Forces and potentials from energy bounds for ¹Σg⁺, ³Σu⁺ and ¹Σu⁺ in Li₂H₂⁶⁺ (line with spacings R, 3R/2 and R, R = 1.25 bohr)

Two electrons move in the continuum around fixed nuclei: Li(1), H(1), H(2) and Li(2) lie on a line in that order, with spacings R, 3R/2 and R, where R = 1.25. In atomic units Ĥ = h₁ + h₂ + 1/r₁₂, with h = −∇²/2 − 3/r_Li(1) − 1/r_H(1) − 1/r_H(2) − 3/r_Li(2). Energies omit the nuclear repulsion, 2·3/1.25 + 1/1.875 + 2·3/3.125 + 9/4.375 ≈ 9.310. The point group is D∞h, of whose rotations about the z axis only multiples of 45° are used to sort the states. In each of the sectors ¹Σg⁺ (totally symmetric), ³Σu⁺ (transforming like z) and ¹Σu⁺, the levels are E₀ ≤ E₁ ≤ …, with each multiplet counted once. What does an enclosure of E₀ prove about the exact state?

Bounds are rounded outwards (lower ones and ρ down, upper ones up), and the factor 2λ + 2c − s is rounded up. Relative widths come from the printed numbers.

Certified lower bounds on the levels of h include −6.334 (1σg), −6.333 (1σu), −3.878 (2σg) and −3.405 (2σu). Their sums bound the levels of Ĥ, as the repulsion is positive. Bazley's projection, 1/r₁₂ ≥ (Q r₁₂ Q)⁻¹ with Q spanned by the pairs of 24 orbitals, restores part of it:

sector | some low configurations without repulsion | Bazley's E₀ ≥ | Bazley's E₁ ≥
¹Σg⁺ | (1σg)² −12.668, (1σu)² −12.666, 1σg 2σg −10.212 | −12.432 | −11.144
³Σu⁺ | 1σg 1σu −12.667, 1σu 2σg −10.211, 1σg 2σu −9.739 | −12.432 | −9.781
¹Σu⁺ | 1σg 1σu −12.667, 1σu 2σg −10.211, 1σg 2σu −9.739 | −11.145 | −9.768

A normalized ψ of K correlated Gaussians has λ = ⟨Ĥ⟩ and r = (Ĥ − λ)ψ. Even with half its kinetic energy, h is certified to stay above −14. So with T the electrons' kinetic energy and any s > 0, Ĥ + c ≥ (T + s)/2 for c = 28 + s/2. Given ρ ≤ E₁ and μ ≥ ⟨r|(Ĥ + c)⁻¹|r⟩, the weighted Temple inequality bounds λ − E₀ by ε = μ(ρ + c)/(ρ − λ). Where Bazley's bound on E₀ is closer, ε is the distance to that. The part χ of ψ orthogonal to the exact state lies above ρ and has ⟨χ|Ĥ − E₀|χ⟩ ≤ ε, so ‖χ‖² ≤ b = ε/(ρ − λ) and ⟨χ|T|χ⟩ ≤ τ = 2ε + (2λ + 2c − s)b. By hydrogen's inequality ⟨χ|1/r|χ⟩ ≤ ‖χ‖‖∇χ‖, its 1/r₁₂ is at most √(bτ), and its Σ1/r over both electrons twice that. For an operator A ≥ 0, √⟨A⟩ obeys the triangle inequality, so the exact mean lies between the two values (√⟨ψ|A|ψ⟩ ± √⟨χ|A|χ⟩)², once the larger is divided by 1 − b. Each step is rounded outwards, with μ covering the rounding of λ, and each ± has one more unit in its last digit for the rounding of the root before it.

¹Σg⁺ has ρ = −11.144, s = 5 and c = 30.5. Some smaller bases give:

K | λ | μ | ε | b | τ | √(T in ψ) ± √τ | exact T
16 | −12.4282 | 0.00239 | 0.0038 | 0.00296 | 0.0999 | 2.981 ± 0.318 | [7.0, 11.0]
32 | −12.42912 | 0.000200 | 0.00288 | 0.00225 | 0.0759 | 2.981 ± 0.277 | [7.3, 10.7]
64 | −12.429200 | 1.35×10⁻⁵ | 0.000204 | 0.000159 | 0.00537 | 2.9808 ± 0.0734 | [8.45, 9.33]

At K = 128 (12 s), λ = −12.4292054 and μ = 1.06×10⁻⁶. Rounding up, ε = 0.0000160, b = 0.0000160/1.2852054 = 1.25×10⁻⁵, τ = 2·0.0000160 + 31.15·1.25×10⁻⁵ = 0.000422 and √(bτ) = 7.27×10⁻⁵.

A | mean in ψ | its root ± √(bound in χ) | exact mean | relative width
T | 8.88512 | 2.9808 ± 0.0207 | [8.76, 9.01] | 2.8%
1/r₁₂ | 0.234855 | 0.48462 ± 0.00854 | [0.226, 0.244] | 7.7%
Σ1/r_Li(1) | 3.20182 | 1.7894 ± 0.0122 | [3.158, 3.246] | 2.7%
Σ1/r_H(1) | 1.16915 | 1.0813 ± 0.0122 | [1.142, 1.196] | 4.6%

³Σu⁺ has ρ = −9.781, s = 10 and c = 33. Some smaller bases give:

K | λ | μ | ε | b | τ | √(T in ψ) ± √τ | exact T
16 | −12.4282 | 0.00224 | 0.0038 | 0.00144 | 0.0525 | 2.981 ± 0.231 | [7.5, 10.4]
32 | −12.42912 | 0.000185 | 0.00163 | 0.000616 | 0.0225 | 2.981 ± 0.151 | [8.0, 9.9]
64 | −12.4291992 | 1.14×10⁻⁵ | 0.0001000 | 3.78×10⁻⁵ | 0.00138 | 2.9808 ± 0.0373 | [8.66, 9.11]

At K = 128 (12 s), λ = −12.42920351 and μ = 7.51×10⁻⁷. Rounding up, ε = 0.00000659, b = 0.00000659/2.64820351 = 2.49×10⁻⁶, τ = 2·0.00000659 + 31.15·2.49×10⁻⁶ = 9.08×10⁻⁵ and √(bτ) = 1.51×10⁻⁵.

A | mean in ψ | its root ± √(bound in χ) | exact mean | relative width
T | 8.885166 | 2.98080 ± 0.00954 | [8.82, 8.95] | 1.5%
1/r₁₂ | 0.234853 | 0.48462 ± 0.00390 | [0.2310, 0.2387] | 3.3%
Σ1/r_Li(1) | 3.201823 | 1.78936 ± 0.00551 | [3.182, 3.222] | 1.2%
Σ1/r_H(1) | 1.169142 | 1.08127 ± 0.00551 | [1.157, 1.182] | 2.1%

¹Σu⁺ has ρ = −9.768, s = 10 and c = 33. Some smaller bases give:

K | λ | μ | ε | b | τ | √(T in ψ) ± √τ | exact T
32 | −10.9764 | 0.000902 | 0.0174 | 0.0144 | 0.526 | 2.667 ± 0.727 | [3.7, 11.7]
64 | −10.97679 | 9.16×10⁻⁵ | 0.00177 | 0.00147 | 0.0536 | 2.667 ± 0.233 | [5.9, 8.5]
128 | −10.976832 | 7.70×10⁻⁶ | 0.000148 | 0.000123 | 0.00449 | 2.6672 ± 0.0672 | [6.76, 7.48]

At K = 256 (43 s), λ = −10.9768351 and μ = 1.03×10⁻⁶. Rounding up, ε = 0.0000198, b = 0.0000198/1.2088351 = 1.64×10⁻⁵, τ = 2·0.0000198 + 34.05·1.64×10⁻⁵ = 0.000599 and √(bτ) = 9.92×10⁻⁵.

A | mean in ψ | its root ± √(bound in χ) | exact mean | relative width
T | 7.11405 | 2.6672 ± 0.0246 | [6.98, 7.25] | 3.8%
1/r₁₂ | 1.523833 | 1.23444 ± 0.00997 | [1.499, 1.549] | 3.3%
Σ1/r_Li(1) | 2.86481 | 1.6926 ± 0.0142 | [2.817, 2.914] | 3.4%
Σ1/r_H(1) | 1.21295 | 1.1013 ± 0.0142 | [1.181, 1.245] | 5.3%

The total energy E is E₀ ∈ [λ − ε, λ] plus the centres' own [9.3104, 9.3105]. The virial theorem gives the force on a uniform stretch, −R dE/dR = E + ⟨T⟩:

state | E | E + ⟨T⟩ | dE/dR | the frame tends to
¹Σg⁺ | [−3.1189, −3.1187] | [5.6411, 5.8913] | [−4.72, −4.51] | expand
³Σu⁺ | [−3.1189, −3.1187] | [5.7011, 5.8313] | [−4.67, −4.56] | expand
¹Σu⁺ | [−1.6665, −1.6663] | [5.3135, 5.5837] | [−4.47, −4.25] | expand

The exact means are ordered (with overlapping ones in braces) as follows.
T: ¹Σu⁺ < {¹Σg⁺, ³Σu⁺}
1/r₁₂: {¹Σg⁺, ³Σu⁺} < ¹Σu⁺
Σ1/r_Li(1): ¹Σu⁺ < {¹Σg⁺, ³Σu⁺}
Σ1/r_H(1): {¹Σg⁺, ³Σu⁺, ¹Σu⁺}